Sums of squares for a spin-½ chain with XXZ, ZXX, YIY, ZZ and X terms

Each site n ∈ ℤ has a spin ½, with Pauli matrices Xₙ, Yₙ, Zₙ, and

H = Σₙ [XₙXₙ₊₁Zₙ₊₂ + ZₙXₙ₊₁Xₙ₊₂ + 2 YₙYₙ₊₂ − ZₙZₙ₊₁ − 0.5 Xₙ].

Bound the ground-state energy per site, e, by writing H as a constant plus squares.

Bounds are rounded outwards (lower ones down, upper ones up), but values after ≈ are rounded to the nearest. Gaps come from the printed numbers.

Term by term, e ≥ −5.5. Anticommuting terms do better, with a term shared among its translates where that helps: (X₁X₂Z₃ − Z₂Z₃ + 2Y₃Y₅ − 0.5X₃)² = 6.25 and ((1/3)Z₁X₂X₃ + (1/3)Z₂X₃X₄ + (1/3)Z₃X₄X₅)² = 1/3, so e ≥ −2.5 − √(1/3) ≥ −3.078.

A square A†A has a nonnegative mean, and a Pauli string's lies in [−1, 1]. Write ≃ for equality once summed over translates.
A = 4 − X₃ − 2Z₂Z₃ + 4Y₁Y₃ + 2X₁X₂Z₃ has A†A = 41 − 8X₃ − 16Z₂Z₃ + 32Y₁Y₃ + 16X₁X₂Z₃ + 16Z₁X₂X₃ ≃ 41 − 8X₁ − 16Z₁Z₂ + 32Y₁Y₃ + 16X₁X₂Z₃ + 16Z₁X₂X₃.
The summand of H is then ≃ 0.0625 A†A − 2.5625, so e ≥ −2.5625.

A better choice:
B = 1 + Y₁Y₃ + X₁X₂Z₃ + Z₁X₂X₃ has B†B = 4 + 4Y₁Y₃ + 4X₁X₂Z₃ + 4Z₁X₂X₃.
C = 3 − X₃ − 2Z₂Z₃ + 3Y₁Y₃ + X₁X₂Z₃ has C†C = 24 − 6X₃ − 12Z₂Z₃ + 18Y₁Y₃ + 6X₁X₂Z₃ + 6Z₁X₂X₃ ≃ 24 − 6X₁ − 12Z₁Z₂ + 18Y₁Y₃ + 6X₁X₂Z₃ + 6Z₁X₂X₃.
The summand of H is then ≃ (1/8) B†B + (1/12) C†C − 5/2, so e ≥ −5/2 ≈ −2.5000.

A better choice:
D = 7Y₁X₂ + 8X₂Y₃ + 5iX₂Z₃ − Y₂X₃ − 2iZ₂Z₃ + iX₁X₃ + 2iY₂Y₄ − 2iY₃Y₅ − 6iX₁X₂Z₃ − 5iZ₁X₂X₃ has D†D = 213 − 60X₁ − 80X₃ + 10Z₁Z₂ − 16Z₂Z₃ + 166X₁X₃ + 172Y₁Y₃ − 164Z₁Z₃ + 16X₁X₂Z₃ − 28Y₁Y₂Z₃ + 14Z₁X₂X₃ − 20Z₁Y₂Y₃ − 32Z₂Y₃Y₄ − 28Y₁Z₂Y₄ − 4Y₂Z₃Y₅ + 4X₁Y₂X₃Y₄ − 8Y₂Y₃Y₄Y₅ ≃ 213 − 140X₁ − 6Z₁Z₂ + 166X₁X₃ + 172Y₁Y₃ − 164Z₁Z₃ + 16X₁X₂Z₃ − 28Y₁Y₂Z₃ + 14Z₁X₂X₃ − 52Z₁Y₂Y₃ − 32Y₁Z₂Y₄ + 4X₁Y₂X₃Y₄ − 8Y₁Y₂Y₃Y₄.
E = 7 + 4iX₁Y₂ − 10iY₁X₂ − 10iX₂Y₃ + 5iY₂X₃ + 5X₁X₃ − 7Z₁Z₃ + 5Y₃Y₅ + 7X₁X₂Z₃ + 7Z₁X₂X₃ has E†E = 487 − 150Z₁Z₂ − 156Z₂Z₃ − 170X₁X₃ + 368Y₁Y₃ + 182Z₁Z₃ + 70Y₃Y₅ + 338X₁X₂Z₃ + 56Y₁Y₂Z₃ + 338Z₁X₂X₃ + 70Z₁Y₂Y₃ + 50Y₂Z₃Y₅ ≃ 487 − 306Z₁Z₂ − 170X₁X₃ + 438Y₁Y₃ + 182Z₁Z₃ + 338X₁X₂Z₃ + 56Y₁Y₂Z₃ + 338Z₁X₂X₃ + 70Z₁Y₂Y₃ + 50Y₁Z₂Y₄.
F = 11 + 3iX₁Y₂ − 4iY₁X₂ − 5iX₂Y₃ + 4iY₂X₃ − 4Z₂Z₃ − 3X₁X₃ + 5Y₂Y₄ + 4Y₃Y₅ + 9X₁X₂Z₃ + 8Z₁X₂X₃ has F†F = 398 − 88Z₁Z₂ − 182Z₂Z₃ − 196X₁X₃ + 184Y₁Y₃ + 152Z₁Z₃ + 110Y₂Y₄ + 88Y₃Y₅ + 144X₁X₂Z₃ − 32Y₁Y₂Z₃ + 152Z₁X₂X₃ + 64Z₁Y₂Y₃ − 50Z₂Y₃Y₄ − 40Y₁Z₂Y₄ + 32Y₂Z₃Y₅ − 30X₁Y₂X₃Y₄ + 40Y₂Y₃Y₄Y₅ ≃ 398 − 270Z₁Z₂ − 196X₁X₃ + 382Y₁Y₃ + 152Z₁Z₃ + 144X₁X₂Z₃ − 32Y₁Y₂Z₃ + 152Z₁X₂X₃ + 14Z₁Y₂Y₃ − 8Y₁Z₂Y₄ − 30X₁Y₂X₃Y₄ + 40Y₁Y₂Y₃Y₄.
The summand of H is then ≃ 0.00352 D†D + 0.00242 E†E + 0.00088 F†F − 2.27854 − 0.0072 X₁ − 0.00076 Z₁Z₂ − 0.00044 X₁X₃ − 0.00156 Y₁Y₃ + 0.00308 Z₁Z₃ − 0.001 X₁X₂Z₃ − 0.0088 Y₁Y₂Z₃ − 0.001 Z₁X₂X₃ + 0.00132 Z₁Y₂Y₃ − 0.00132 Y₁Z₂Y₄ + 0.01232 X₁Y₂X₃Y₄ − 0.00704 Y₁Y₂Y₃Y₄, so e ≥ −2.32438, after subtracting the sizes of the leftover strings.

Matrix-product states of bond dimension χ give e ≤ −2.031 (χ = 2), −2.098 (χ = 4) and −2.102 (χ = 8 to 32). From its unrounded means, the best has ⟨D†D⟩ = 22.8, ⟨E†E⟩ = 29.2 and ⟨F†F⟩ = 36. With their weights these contribute 0.080 + 0.071 + 0.032 = 0.183 to its excess of about 0.222 over −2.32438, and the leftover strings the rest. The best product state found has −2.0315, which puts the correlation energy at about 0.0705. Gaps to −2.102 below are fractions of that.

A semidefinite program finds the best squares built from all strings, of limited length, in a window of sites, with leftover terms of H bounded by their size:

most factors | most sites spanned | window | strings | e ≥ | gap | time
1 | 1 | 4 | 13 | −5.00001 | 41× | 0.02 s
1 | 1 | 12 | 37 | −5.00001 | 41× | 0.03 s
2 | 2 | 4 | 40 | −3.027 | 13× | 0.03 s
2 | 2 | 10 | 112 | −2.818 | 10× | 0.4 s
2 | 3 | 6 | 100 | −2.171 | 98% | 0.2 s
3 | 3 | 4 | 112 | −2.296 | 275% | 0.2 s
3 | 3 | 6 | 208 | −2.139 | 52% | 2 s
2 | 3 | 10 | 184 | −2.155 | 75% | 2 s

So −2.139 ≤ e ≤ −2.102. The lower bound comes from the row (3, 3, 6), by a separate certificate that is not printed. The row (2, 3, 6) falls from −2.171 to −2.206 when the squares may not use YₙXₙ₊₁ anywhere, −2.206 without XₙYₙ₊₁, −2.206 without XₙXₙ₊₂, −2.205 without ZₙZₙ₊₂, −2.185 without YₙYₙ₊₁, −2.175 without Zₙ, −2.175 without Yₙ and −2.173 without Xₙ. Other strings, which it uses no more than these, were not tested.

uncertified mean | best row's optimum | trial state
XₙXₙ₊₁Zₙ₊₂ | −0.034 | −0.007
ZₙXₙ₊₁Xₙ₊₂ | −0.034 | −0.007
YₙYₙ₊₂ | −0.862 | −0.936
ZₙZₙ₊₁ | 0.247 | 0.147
Xₙ | 0.200 | 0.141
XₙXₙ₊₂ | 0.225 | 0.062
ZₙZₙ₊₂ | 0.257 | 0.066
YₙYₙ₊₁Zₙ₊₂ | 0.024 | 0.004
ZₙYₙ₊₁Yₙ₊₂ | 0.024 | 0.004